A lower bound worked in full for CF₂⁺, (5e, 4o)

The model geometry is C2v, with these bond lengths in Å: each C–F 1.21. Angle: F1–C–F2 125°. H is the Coulomb Hamiltonian of 5 electrons in the 4 natural orbitals of a ²A₁ CASSCF/def2-TZVP solution, with 9 inner orbitals (5 a₁, 4 b₂) kept full.

Orbitals (C2v labels; main atomic weights):
1 (b₁): π(C–F); F 2p 77%, C 2p 21%
2 (a₂): nonbonding π; F 2p 99%
3 (a₁): on C; C 2p 50%, C 2s 37%
4 (b₁): π*(C–F); C 2p 70%, F 2p 18%, non-valence 12%

With E_pq = Σ_σ a†_pσ a_qσ, and leaving out the constant energy of the nuclei and inner orbitals, H = Σ h_pq E_pq + ½ Σ (pq|rs)(E_pq E_rs − δ_qr E_ps). The integrals below, rounded to whole millihartrees (mEh), define this finite model, whose lower bounds say nothing about the continuum. Those not related to them by permutation symmetry are zero.
h₁₁ = −2900, h₂₂ = −2829, h₃₃ = −2482, h₄₄ = −2235, h₁₄ = 101
(11|11) = 525, (22|22) = 584, (33|33) = 684, (44|44) = 549, (11|22) = 544, (11|33) = 408, (11|44) = 509, (22|33) = 375, (22|44) = 501, (33|44) = 485
(12|12) = 276, (13|13) = 12, (14|14) = 112, (23|23) = 4, (24|24) = 123, (34|34) = 35
(11|14) = −69, (12|24) = −168, (13|34) = 15, (14|22) = −116, (14|33) = 56, (14|44) = −15

Enclose its lowest doublet energy E by a trial state and a certificate short enough to check.

Energy bounds are rounded outwards (lower ones down, upper ones up), and floors on eigenvalues and the certificate's constant are rounded down. Gaps come from the printed energies.

The determinant Φ with occupations |2210⟩ has E₀ = 2h₁₁ + 2h₂₂ + h₃₃ + (11|11) + (22|22) + 4(11|22) + 2(11|33) + 2(22|33) − 2(12|12) − (13|13) − (23|23) = −9657. These orthogonal functions have its spin:
E₄₂²Φ/2, with coupling to Φ (24|24) = 123, lies −2h₂₂ + 2h₄₄ − (22|22) + (44|44) − 4(11|22) + 4(11|44) − 2(22|33) + 2(33|44) + 2(12|12) − 2(14|14) + (23|23) − (34|34) = 1530 above it
E₄₁²Φ/2, with coupling to Φ (14|14) = 112, lies −2h₁₁ + 2h₄₄ − (11|11) + (44|44) − 4(11|22) − 2(11|33) + 4(22|44) + 2(33|44) + 2(12|12) + (13|13) − 2(24|24) − (34|34) = 1619 above it
E₄₃E₃₁Φ, with squared norm 2 and coupling to Φ h₁₄ + (11|14) − (12|24) + (13|34) + 2(14|22) + (14|33) = 39
On Φ and these, H − E₀ has the lower triangle [0; 123, 1530; 112, 276, 1619; 39, 168, 48, 1556]. The coefficients 1, −0.07, −0.06, −0.02 give E ≤ −9657 − 15.3682/1.0093 ≤ −9672.22. Full CI, which is numerically exact, gives E ≤ −9672.418, so the correlation energy E₀ − E is 15.418 mEh.

On 5 electrons, H is a sum over pairs of K = (h + h′)/4 + v, where h and h′ act on the pair's two electrons and v is their repulsion. A doublet has on average 4 singlet and 6 triplet pairs. Each costs at least K's lowest eigenvalue for its spin (the D condition). The normalized pair 11 has 2×(−2900)/4 + 525 = −925.0, and 12 has (−2900 − 2829)/4 + 544 ± 276. Here are K's blocks, as rounded lower triangles, each with a floor on its eigenvalues that was proved by exact elimination.
Singlet 11, 14, 22, 33, 44: [−925.0; −61.9, −662.8; 276.0, −237.6, −830.5; 12.0, 21.2, 4.0, −557.0; 112.0, 14.5, 123.0, 35.0, −568.5] ≥ −1183.7
Singlet 12, 24: [−612.3; −258.8, −642.0] ≥ −886.4
Singlet 13, 34: [−925.5; 96.3, −659.3] ≥ −956.7
Singlet 23: at least −948.8
Triplet 12, 24: [−1164.3; −77.3, −888.0] ≥ −1184.5
Triplet 13, 34: [−949.5; −66.3, −729.3] ≥ −968.0
Triplet 14: at least −886.8
Triplet 23: at least −956.8
So E ≥ −4×1183.7 − 6×1184.5 = −11841.8, a gap of 14070% of the correlation energy.

Holes give the Q condition. The full shell has the Fock elements F₁₁ = −2900 + 525 + 2×544 − 276 + 2×408 − 12 + 2×509 − 112 = 147, F₂₂ = −2829 + 584 + 2×544 − 276 + 2×375 − 4 + 2×501 − 123 = 192, F₃₃ = −2482 + 684 + 2×408 − 12 + 2×375 − 4 + 2×485 − 35 = 687, F₄₄ = −2235 + 549 + 2×509 − 112 + 2×501 − 123 + 2×485 − 35 = 1034 and F₁₄ = 50, and the energy tr(h + F) = −8386. Its 3 holes have −F for h and the same repulsion, and form 1.5 singlet and 1.5 triplet pairs.
Singlet 11, 14, 22, 33, 44: [378.0; −132.9, 30.5; 276.0, −237.6, 392.0; 12.0, 21.2, 4.0, −3.0; 112.0, −56.6, 123.0, 35.0, −485.0] ≥ −511.7
Singlet 12, 24: [650.5; −309.0, 11.0] ≥ −114.0
Singlet 13, 34: [3.0; 46.0, −340.5] ≥ −346.6
Singlet 23: −60.5
Triplet 12, 24: [98.5; −27.0, −235.0] ≥ −237.2
Triplet 13, 34: [−21.0; −16.0, −410.5] ≥ −411.2
Triplet 14: −193.5
Triplet 23: −68.5
So E ≥ −8386 − 1.5×511.7 − 1.5×411.2 ≥ −9770.4, a gap of 636%.

Subtracting squares first does better. Let γ_pq = ⟨E_pq⟩ and Γ_pq,rs = Σ_στ ⟨a†_pσ a†_qτ a_sτ a_rσ⟩ = Γ_qp,sr = Γ_rs,pq in a real state, so that ⟨H⟩ = Σ h_pq γ_pq + ½ Σ (pr|qs) Γ_pq,rs. ‖B‖² is ⟨B†B⟩ summed over any spin components, P†_pq = a†_p↑a†_q↓ + a†_q↑a†_p↓ (one term if p = q), and σ_pq = a†_p σ a_q with Pauli's matrices.
s₁ = ‖P†₁₂ − 0.8P†₂₄‖² = 3.28 − γ₁₁ − 1.64γ₂₂ − 0.64γ₄₄ + 1.6γ₁₄ + Γ₁₂,₁₂ + Γ₁₂,₂₁ + 0.64Γ₂₄,₂₄ + 0.64Γ₂₄,₄₂ − 1.6Γ₁₂,₂₄ − 1.6Γ₁₂,₄₂
s₂ = ‖P†₂₂ + 0.89P†₁₁ + 0.15P†₄₄ + 0.02P†₃₃‖² = 1.815 − 0.7921γ₁₁ − γ₂₂ − 0.0004γ₃₃ − 0.0225γ₄₄ + 0.39605Γ₁₁,₁₁ + 0.5Γ₂₂,₂₂ + 0.0002Γ₃₃,₃₃ + 0.01125Γ₄₄,₄₄ + 0.89Γ₁₁,₂₂ + 0.0178Γ₁₁,₃₃ + 0.1335Γ₁₁,₄₄ + 0.02Γ₂₂,₃₃ + 0.15Γ₂₂,₄₄ + 0.003Γ₃₃,₄₄
s₃ = ‖P†₁₁ − 0.82P†₁₄ + 0.05P†₄₄‖² = 2.3473 − 1.6724γ₁₁ − 0.6749γ₄₄ + 1.722γ₁₄ + 0.5Γ₁₁,₁₁ + 0.6724Γ₁₄,₁₄ + 0.6724Γ₁₄,₄₁ + 0.00125Γ₄₄,₄₄ − 1.64Γ₁₁,₁₄ + 0.05Γ₁₁,₄₄ − 0.082Γ₁₄,₄₄
s₄ = ‖σ₂₂ − 0.8σ₁₁‖² = 1.92γ₁₁ + 3γ₂₂ − 1.92Γ₁₁,₁₁ + 1.6Γ₁₂,₁₂ + 3.2Γ₁₂,₂₁ − 3Γ₂₂,₂₂
s₅ = ‖P†₂₂ − 0.73P†₁₄ + 0.08P†₄₄‖² = 2.0722 − 0.5329γ₁₁ − γ₂₂ − 0.5393γ₄₄ + 0.1168γ₁₄ + 0.5329Γ₁₄,₁₄ + 0.5329Γ₁₄,₄₁ + 0.5Γ₂₂,₂₂ + 0.0032Γ₄₄,₄₄ − 1.46Γ₁₄,₂₂ − 0.1168Γ₁₄,₄₄ + 0.08Γ₂₂,₄₄
s₆ = ‖P†₁₃‖² = 2 − γ₁₁ − γ₃₃ + Γ₁₃,₁₃ + Γ₁₃,₃₁
s₇ = ‖σ₁₄ − 0.77σ₄₄ − 0.08σ₃₃ − 0.05σ₄₁‖² = 0.0075γ₁₁ + 0.0192γ₃₃ + 4.7787γ₄₄ + 0.231γ₁₄ − 2.005Γ₁₄,₁₄ − 1.0025Γ₁₄,₄₁ − 0.0192Γ₃₃,₃₃ − 0.1232Γ₃₄,₃₄ − 0.2464Γ₃₄,₄₃ − 1.7787Γ₄₄,₄₄ + 0.3Γ₁₁,₄₄ + 0.304Γ₁₃,₃₄ + 0.152Γ₁₃,₄₃ + 4.389Γ₁₄,₄₄
s₈ = ‖σ₁₁ + 0.8σ₂₂‖² = 3γ₁₁ + 1.92γ₂₂ − 3Γ₁₁,₁₁ − 1.6Γ₁₂,₁₂ − 3.2Γ₁₂,₂₁ − 1.92Γ₂₂,₂₂
s₉ = ‖σ₄₄ + 0.76σ₁₄ − 0.08σ₃₃ − 0.05σ₄₁‖² = 0.0075γ₁₁ + 0.0192γ₃₃ + 4.7328γ₄₄ − 0.3γ₁₄ − 1.1602Γ₁₄,₁₄ − 0.5801Γ₁₄,₄₁ − 0.0192Γ₃₃,₃₃ + 0.16Γ₃₄,₃₄ + 0.32Γ₃₄,₄₃ − 3Γ₄₄,₄₄ + 0.228Γ₁₁,₄₄ + 0.2272Γ₁₃,₃₄ + 0.1136Γ₁₃,₄₃ − 4.26Γ₁₄,₄₄
s₁₀ = ‖P†₃₃ + 0.2P†₁₁ − 0.2P†₂₂ − 0.01P†₄₄‖² = 1.0801 − 0.04γ₁₁ − 0.04γ₂₂ − γ₃₃ − 0.0001γ₄₄ + 0.02Γ₁₁,₁₁ + 0.02Γ₂₂,₂₂ + 0.5Γ₃₃,₃₃ + 0.00005Γ₄₄,₄₄ − 0.04Γ₁₁,₂₂ + 0.2Γ₁₁,₃₃ − 0.002Γ₁₁,₄₄ − 0.2Γ₂₂,₃₃ + 0.002Γ₂₂,₄₄ − 0.01Γ₃₃,₄₄

In ⟨H⟩ − 208.8s₁ − 308s₂ − 149s₃ − 32.8s₄ − 233s₅ − 8.4s₆ − 32s₇ − 13s₈ − 72s₉ − 24s₁₀, these coefficients change:
constant: −3.28×208.8 − 1.815×308 − 2.3473×149 − 2.0722×233 − 2×8.4 − 1.0801×24 ≥ −2119.18
γ₁₁: −2900 + 208.8 + 0.7921×308 + 1.6724×149 − 1.92×32.8 + 0.5329×233 + 8.4 − 0.0075×32 − 3×13 − 0.0075×72 + 0.04×24 ≈ −2167.28
γ₂₂: −2829 + 1.64×208.8 + 308 − 3×32.8 + 233 − 1.92×13 + 0.04×24 ≈ −2067.97
γ₃₃: −2482 + 0.0004×308 + 8.4 − 0.0192×32 − 0.0192×72 + 24 ≈ −2451.47
γ₄₄: −2235 + 0.64×208.8 + 0.0225×308 + 0.6749×149 + 0.5393×233 − 4.7787×32 − 4.7328×72 + 0.0001×24 ≈ −2361.9
γ₁₄: 202 − 1.6×208.8 − 1.722×149 − 0.1168×233 − 0.231×32 + 0.3×72 ≈ −401.66
Γ₁₁,₁₁: 262.5 − 0.39605×308 − 0.5×149 + 1.92×32.8 + 3×13 − 0.02×24 ≈ 167.51
Γ₁₂,₁₂: 544 − 208.8 − 1.6×32.8 + 1.6×13 = 303.52
Γ₁₂,₂₁: 276 − 208.8 − 3.2×32.8 + 3.2×13 = 3.84
Γ₁₃,₁₃: 408 − 8.4 = 399.6
Γ₁₃,₃₁: 12 − 8.4 = 3.6
Γ₁₄,₁₄: 509 − 0.6724×149 − 0.5329×233 + 2.005×32 + 1.1602×72 ≈ 432.34
Γ₁₄,₄₁: 112 − 0.6724×149 − 0.5329×233 + 1.0025×32 + 0.5801×72 ≈ −38.51
Γ₂₂,₂₂: 292 − 0.5×308 + 3×32.8 − 0.5×233 + 1.92×13 − 0.02×24 = 144.38
Γ₂₄,₂₄: 501 − 0.64×208.8 ≈ 367.37
Γ₂₄,₄₂: 123 − 0.64×208.8 ≈ −10.63
Γ₃₃,₃₃: 342 − 0.0002×308 + 0.0192×32 + 0.0192×72 − 0.5×24 ≈ 331.94
Γ₃₄,₃₄: 485 + 0.1232×32 − 0.16×72 ≈ 477.42
Γ₃₄,₄₃: 35 + 0.2464×32 − 0.32×72 ≈ 19.84
Γ₄₄,₄₄: 274.5 − 0.01125×308 − 0.00125×149 − 0.0032×233 + 1.7787×32 + 3×72 − 0.00005×24 ≈ 543.02
Γ₁₁,₁₄: −138 + 1.64×149 = 106.36
Γ₁₁,₂₂: 276 − 0.89×308 + 0.04×24 = 2.84
Γ₁₁,₃₃: 12 − 0.0178×308 − 0.2×24 ≈ 1.72
Γ₁₁,₄₄: 112 − 0.1335×308 − 0.05×149 − 0.3×32 − 0.228×72 + 0.002×24 ≈ 37.46
Γ₁₂,₂₄: −336 + 1.6×208.8 = −1.92
Γ₁₂,₄₂: −232 + 1.6×208.8 = 102.08
Γ₁₃,₃₄: 30 − 0.304×32 − 0.2272×72 ≈ 3.91
Γ₁₃,₄₃: 112 − 0.152×32 − 0.1136×72 ≈ 98.96
Γ₁₄,₂₂: −336 + 1.46×233 = 4.18
Γ₁₄,₄₄: −30 + 0.082×149 + 0.1168×233 − 4.389×32 + 4.26×72 ≈ 175.7
Γ₂₂,₃₃: 4 − 0.02×308 + 0.2×24 = 2.64
Γ₂₂,₄₄: 123 − 0.15×308 − 0.08×233 − 0.002×24 ≈ 58.11
Γ₃₃,₄₄: 35 − 0.003×308 + 0.01×24 ≈ 34.32
Sharing each, unrounded, among its equal moments gives new integrals, and a new K.
Singlet 11, 14, 22, 33, 44: [−748.61; 4.20, −738.46; 2.84, 2.96, −745.22; 1.72, 21.21, 2.64, −561.87; 37.46, 53.24, 58.11, 34.32, −94.91] ≥ −751.08
Singlet 12, 24: [−751.45; −0.13, −750.73] ≥ −751.48
Singlet 13, 34: [−751.49; 1.23, −706.08] ≥ −751.53
Singlet 23: at least −750.87
Triplet 12, 24: [−759.13; −1.79, −729.47] ≥ −759.24
Triplet 13, 34: [−758.69; 2.69, −745.77] ≥ −759.23
Triplet 14: at least −661.45
Triplet 23: at least −758.87
So E ≥ −2119.18 − 4×751.53 − 6×759.24 = −9680.74, a gap of 54%, and with the short trial state −9680.74 ≤ E ≤ −9672.22.

What each square buys, with the weights optimized afresh each time:
square | E ≥ with those up to it | E ≥ with all but it
s₁ | −10845 | −10157
s₂ | −10372 | −10350
s₃ | −10205 | −9980
s₄ | −10041 | −9908
s₅ | −9814.7 | −9936
s₆ | −9778.6 | −9690.1
s₇ | −9758.7 | −9759.1
s₈ | −9733.5 | −9726.3
s₉ | −9695.5 | −9727.6
s₁₀ | −9679.1 | −9695.5

A semidefinite program over all squares of aa, a†a† and a†a (DQG) certifies −9673.087 (a gap of 4.3%, in 0.02 s). Adding T1 and T2′, the sums of two squares of cubic operators whose three-electron terms cancel, gives −9672.419 (exact but for rounding).